From DQ towards DQG, one inequality at a time: HBeBr, (4e, 4o)

The model geometry is linear, with these bond lengths in Å: Be–Br 1.97; Be–H 1.33. H is the Coulomb Hamiltonian of 4 electrons in the 4 natural orbitals of a ¹A₁ CASSCF/cc-pVDZ solution, with 18 inner orbitals (11 a₁, 1 a₂, 3 b₁, 3 b₂) kept full. This finite model is defined by its integrals in double precision, and its lower bounds say nothing about the continuum.

Orbitals (C2v labels; outer means beyond the valence shells):
1 (b₁), 2 (b₂): Br 4pπ
3 (b₁), 4 (b₂): partly outer π

The determinant Φ with occupations |2200⟩ lies at −2587.6687 hartree. E is H's lowest singlet eigenvalue, in millihartree (mEh) from there, and −E will be called the correlation energy. Starting from the DQ lower bound, how much does each short violated inequality of type G buy?

Energy bounds are rounded outwards (lower ones down, upper ones up). The gaps and percentages that follow come from the printed numbers.

⟨H⟩ is linear in the one- and two-electron density matrices (the moments), so its minimum under conditions that every state obeys is a lower bound, here certified in interval arithmetic. The minimizing moments are called the optimum. With annihilators a, occupations n = a†a and their total N, ⟨B†B⟩ ≥ 0 for any linear combination B of monomials aa (D), a†a† (Q) or a†a (G). The moments are spin-invariant, and obey the sum rules ⟨X(N − 4)⟩ = ⟨XS_z⟩ = 0 for X = 1 or a†a.

Full CI (12 ¹A₁ functions) gives a state Ψ with the leading weights |2200⟩ 0.9886, |1111⟩ 0.0049, |0220⟩ 0.0032, |2002⟩ 0.0032 and occupations 1.989, 1.989, 0.011, 0.011. Ψ proves E ≤ −15.4133 and is numerically exact, so a lower bound's gap to that is its own slack. DQ gives E ≥ −47.7, a gap of 209% of the correlation energy, and DQG gives E ≥ −15.5337 (0.78%, in 0.02 s). Each step below finds a few monomials that expose a violation in the last optimum, imposes the condition on all their combinations (a small block of its matrix), and minimizes again. Progress is given as a share of the way from DQ to DQG. Moments are uncertified, and those of the DQ optimum include the occupations 1.962, 1.962, 0.038, 0.038.

Step 1. The optimum violates G on orbitals 1, 2 [Br 4pπ] and 3, 4 [partly outer π]. Take B₁ = a†₄↑a₂↑, B₂ = a†₃↓a₁↓ and B₃ = a†₁↑a₃↑.
rounded mean of | Ψ | DQ
B₁†B₁ = n₂↑(1−n₄↑) = n₂↑ − n₂↑n₄↑ | 0.994 | 0.981
B₂†B₂ = n₁↓(1−n₃↓) = n₁↓ − n₁↓n₃↓ | 0.994 | 0.981
B₃†B₃ = (1−n₁↑)n₃↑ = n₃↑ − n₁↑n₃↑ | 0.006 | 0.019
B₁†B₂ = a†₂↑a₄↑a†₃↓a₁↓ = −a†₂↑a†₃↓a₄↑a₁↓ | −0.003 | 0.000
B₁†B₃ = a†₂↑a₄↑a†₁↑a₃↑ = a†₁↑a†₂↑a₄↑a₃↑ | 0.029 | 0.136
B₂†B₃ = a†₁↓a₃↓a†₁↑a₃↑ = a†₁↑a†₁↓a₃↓a₃↑ | −0.056 | −0.138
For B = B₁ − B₂ − 5B₃, the last column gives ⟨B†B⟩ = 0.981 + 0.981 + 25×0.019 − 2×0.000 − 10×0.136 − 10×0.138 = −0.303, against 1.294 in Ψ. Then E ≥ −37.0, up by 10.7, and 33% of the way.

Step 2. The optimum violates G on orbitals 1, 2 [Br 4pπ] and 3, 4 [partly outer π]. Take B₁ = a†₄↓a₂↓, B₂ = a†₁↑a₃↑ and B₃ = a†₂↑a₄↑.
rounded mean of | Ψ | after step 1
B₁†B₁ = n₂↓(1−n₄↓) = n₂↓ − n₂↓n₄↓ | 0.994 | 0.985
B₂†B₂ = (1−n₁↑)n₃↑ = n₃↑ − n₁↑n₃↑ | 0.006 | 0.016
B₃†B₃ = (1−n₂↑)n₄↑ = n₄↑ − n₂↑n₄↑ | 0.006 | 0.015
B₁†B₂ = a†₂↓a₄↓a†₁↑a₃↑ = a†₁↑a†₂↓a₄↓a₃↑ | 0.039 | 0.139
B₁†B₃ = a†₂↓a₄↓a†₂↑a₄↑ = a†₂↑a†₂↓a₄↓a₄↑ | −0.056 | −0.086
B₂†B₃ = a†₃↑a₁↑a†₂↑a₄↑ = −a†₂↑a†₃↑a₄↑a₁↑ | −0.004 | 0.004
For B = B₁ − 4B₂ + 3B₃, the last column gives ⟨B†B⟩ = 0.985 + 16×0.016 + 9×0.015 − 8×0.139 − 6×0.086 − 24×0.004 = −0.348, against 0.592 in Ψ. Then E ≥ −33.7, up by 3.3, and 44% of the way.

Step 3. The optimum violates G on orbitals 3, 4 [partly outer π]. For B = a†₃↑a₄↓, B†B = (1−n₃↑)n₄↓ = n₄↓ − n₃↑n₄↓ has the mean 0.004 in Ψ, but −0.005 in that optimum. Then E ≥ −32.7, up by 1.0, and 47% of the way.

Step 4. The optimum violates G on orbitals 1, 2 [Br 4pπ] and 3, 4 [partly outer π]. Take B₁ = a†₃↑a₁↑, B₂ = a†₃↓a₁↓ and B₃ = a†₂↑a₄↑.
rounded mean of | Ψ | after step 3
B₁†B₁ = n₁↑(1−n₃↑) = n₁↑ − n₁↑n₃↑ | 0.994 | 0.985
B₂†B₂ = n₁↓(1−n₃↓) = n₁↓ − n₁↓n₃↓ | 0.994 | 0.985
B₃†B₃ = (1−n₂↑)n₄↑ = n₄↑ − n₂↑n₄↑ | 0.006 | 0.012
B₁†B₂ = a†₁↑a₃↑a†₃↓a₁↓ = −a†₁↑a†₃↓a₃↑a₁↓ | 0.002 | 0.001
B₁†B₃ = a†₁↑a₃↑a†₂↑a₄↑ = a†₁↑a†₂↑a₄↑a₃↑ | 0.029 | 0.092
B₂†B₃ = a†₁↓a₃↓a†₂↑a₄↑ = a†₁↓a†₂↑a₄↑a₃↓ | 0.039 | 0.106
For B = B₁ + B₂ − 8B₃, the last column gives ⟨B†B⟩ = 0.985 + 0.985 + 64×0.012 + 2×0.001 − 16×0.092 − 16×0.106 = −0.428, against 1.288 in Ψ. Then E ≥ −30.2, up by 2.5, and 54% of the way.

Step 5. The optimum violates G on orbitals 1, 2 [Br 4pπ] and 3, 4 [partly outer π]. Take B₁ = a†₃↓a₁↓, B₂ = a†₄↓a₂↓ and B₃ = a†₂↑a₄↑.
rounded mean of | Ψ | after step 4
B₁†B₁ = n₁↓(1−n₃↓) = n₁↓ − n₁↓n₃↓ | 0.994 | 0.989
B₂†B₂ = n₂↓(1−n₄↓) = n₂↓ − n₂↓n₄↓ | 0.994 | 0.987
B₃†B₃ = (1−n₂↑)n₄↑ = n₄↑ − n₂↑n₄↑ | 0.006 | 0.013
B₁†B₂ = a†₁↓a₃↓a†₄↓a₂↓ = −a†₁↓a†₄↓a₃↓a₂↓ | −0.004 | −0.006
B₁†B₃ = a†₁↓a₃↓a†₂↑a₄↑ = a†₁↓a†₂↑a₄↑a₃↓ | 0.039 | 0.093
B₂†B₃ = a†₂↓a₄↓a†₂↑a₄↑ = a†₂↑a†₂↓a₄↓a₄↑ | −0.056 | −0.097
For B = B₁ − B₂ − 8B₃, the last column gives ⟨B†B⟩ = 0.989 + 0.987 + 64×0.013 + 2×0.006 − 16×0.093 − 16×0.097 = −0.220, against 0.860 in Ψ. Then E ≥ −28.6, up by 1.6, and 59% of the way.

Step 6. The optimum violates G on orbitals 1, 2 [Br 4pπ] and 3, 4 [partly outer π]. Take B₁ = a†₃↓a₄↓ and B₂ = a†₁↑a₂↑.
rounded mean of | Ψ | after step 5
B₁†B₁ = (1−n₃↓)n₄↓ = n₄↓ − n₃↓n₄↓ | 0.005 | 0.005
B₂†B₂ = (1−n₁↑)n₂↑ = n₂↑ − n₁↑n₂↑ | 0.005 | 0.003
B₁†B₂ = a†₄↓a₃↓a†₁↑a₂↑ = a†₁↑a†₄↓a₃↓a₂↑ | 0.001 | 0.009
In the last column the cross term's size exceeds the Cauchy–Schwarz limit √(0.005×0.003) = 0.004. For B = B₁ − B₂, ⟨B†B⟩ = 0.005 + 0.003 − 2×0.009 = −0.010, against 0.008 in Ψ. Then E ≥ −28.1, up by 0.5, and 61% of the way.

Step 7. The optimum violates G on orbitals 1, 2 [Br 4pπ] and 3, 4 [partly outer π]. Take B₁ = a†₄↑a₁↓ and B₂ = a†₂↑a₃↓.
rounded mean of | Ψ | after step 6
B₁†B₁ = n₁↓(1−n₄↑) = n₁↓ − n₁↓n₄↑ | 0.9902 | 0.9785
B₂†B₂ = (1−n₂↑)n₃↓ = n₃↓ − n₂↑n₃↓ | 0.0016 | 0.0032
B₁†B₂ = a†₁↓a₄↑a†₂↑a₃↓ = −a†₁↓a†₂↑a₄↑a₃↓ | −0.0389 | −0.0835
In the last column the cross term's size exceeds the Cauchy–Schwarz limit √(0.9785×0.0032) = 0.0560. For B = B₁ + 8B₂, ⟨B†B⟩ = 0.9785 + 64×0.0032 − 16×0.0835 = −0.1527, against 0.4702 in Ψ. Then E ≥ −27.8, up by 0.3, and 62% of the way.

Step 8. The optimum violates G on orbitals 1, 2 [Br 4pπ]. Take B₁ = a†₂↑a₁↓ and B₂ = a†₁↑a₂↓.
rounded mean of | Ψ | after step 7
B₁†B₁ = n₁↓(1−n₂↑) = n₁↓ − n₁↓n₂↑ | 0.0041 | 0.0046
B₂†B₂ = (1−n₁↑)n₂↓ = n₂↓ − n₁↑n₂↓ | 0.0041 | 0.0037
B₁†B₂ = a†₁↓a₂↑a†₁↑a₂↓ = −a†₁↑a†₁↓a₂↓a₂↑ | −0.0009 | −0.0081
In the last column the cross term's size exceeds the Cauchy–Schwarz limit √(0.0046×0.0037) = 0.0041. For B = B₁ + B₂, ⟨B†B⟩ = 0.0046 + 0.0037 − 2×0.0081 = −0.0079, against 0.0064 in Ψ. Then E ≥ −27.6, up by 0.2, and 62% of the way.

Step 9. The optimum violates G on orbitals 1, 2 [Br 4pπ] and 3, 4 [partly outer π]. Take B₁ = a†₃↑a₂↓ and B₂ = a†₁↑a₄↓.
rounded mean of | Ψ | after step 8
B₁†B₁ = n₂↓(1−n₃↑) = n₂↓ − n₂↓n₃↑ | 0.990 | 0.983
B₂†B₂ = (1−n₁↑)n₄↓ = n₄↓ − n₁↑n₄↓ | 0.002 | 0.003
B₁†B₂ = a†₂↓a₃↑a†₁↑a₄↓ = −a†₁↑a†₂↓a₄↓a₃↑ | −0.039 | −0.080
In the last column the cross term's size exceeds the Cauchy–Schwarz limit √(0.983×0.003) = 0.054. For B = B₁ + 9B₂, ⟨B†B⟩ = 0.983 + 81×0.003 − 18×0.080 = −0.214, against 0.450 in Ψ. Then E ≥ −27.4, up by 0.2, and 63% of the way.

Step 10. The optimum violates G on orbitals 1, 2 [Br 4pπ] and 3, 4 [partly outer π]. Take B₁ = a†₃↓a₁↓, B₂ = a†₂↓a₄↓ and B₃ = a†₁↑a₃↑.
rounded mean of | Ψ | after step 9
B₁†B₁ = n₁↓(1−n₃↓) = n₁↓ − n₁↓n₃↓ | 0.9941 | 0.9888
B₂†B₂ = (1−n₂↓)n₄↓ = n₄↓ − n₂↓n₄↓ | 0.0056 | 0.0121
B₃†B₃ = (1−n₁↑)n₃↑ = n₃↑ − n₁↑n₃↑ | 0.0056 | 0.0112
B₁†B₂ = a†₁↓a₃↓a†₂↓a₄↓ = a†₁↓a†₂↓a₄↓a₃↓ | 0.0290 | 0.0724
B₁†B₃ = a†₁↓a₃↓a†₁↑a₃↑ = a†₁↑a†₁↓a₃↓a₃↑ | −0.0563 | −0.0759
B₂†B₃ = a†₄↓a₂↓a†₁↑a₃↑ = −a†₁↑a†₄↓a₃↑a₂↓ | −0.0033 | 0.0028
For B = B₁ − 6B₂ + 6B₃, the last column gives ⟨B†B⟩ = 0.9888 + 36×0.0121 + 36×0.0112 − 12×0.0724 − 12×0.0759 − 72×0.0028 = −0.1536, against 0.6113 in Ψ. Then E ≥ −27.2, up by 0.2, and 64% of the way.

Some later steps, taken in the same way:
step | type | the block's lowest eigenvalue | E ≥ | of the way | gap over −E
15 | G | −0.0019 | −26.1 | 67% | 69%
20 | G | −0.00014 | −26.1 | 67% | 69%
22 | G | −0.000010 | −26.1 | 67% | 69%

At step 10, withdrawing the block of step 1, 2, 3, 4, 5, 6, 7, 8, 9 or 10 would cost 2.7, 0.6, under 0.1, 0.2, 2.8, under 0.1, 0.1, 0.4, under 0.1 or 0.2 mEh. After step 22 the search finds nothing more to add. After step 22, the whole matrix still has an eigenvalue of −0.037 in G.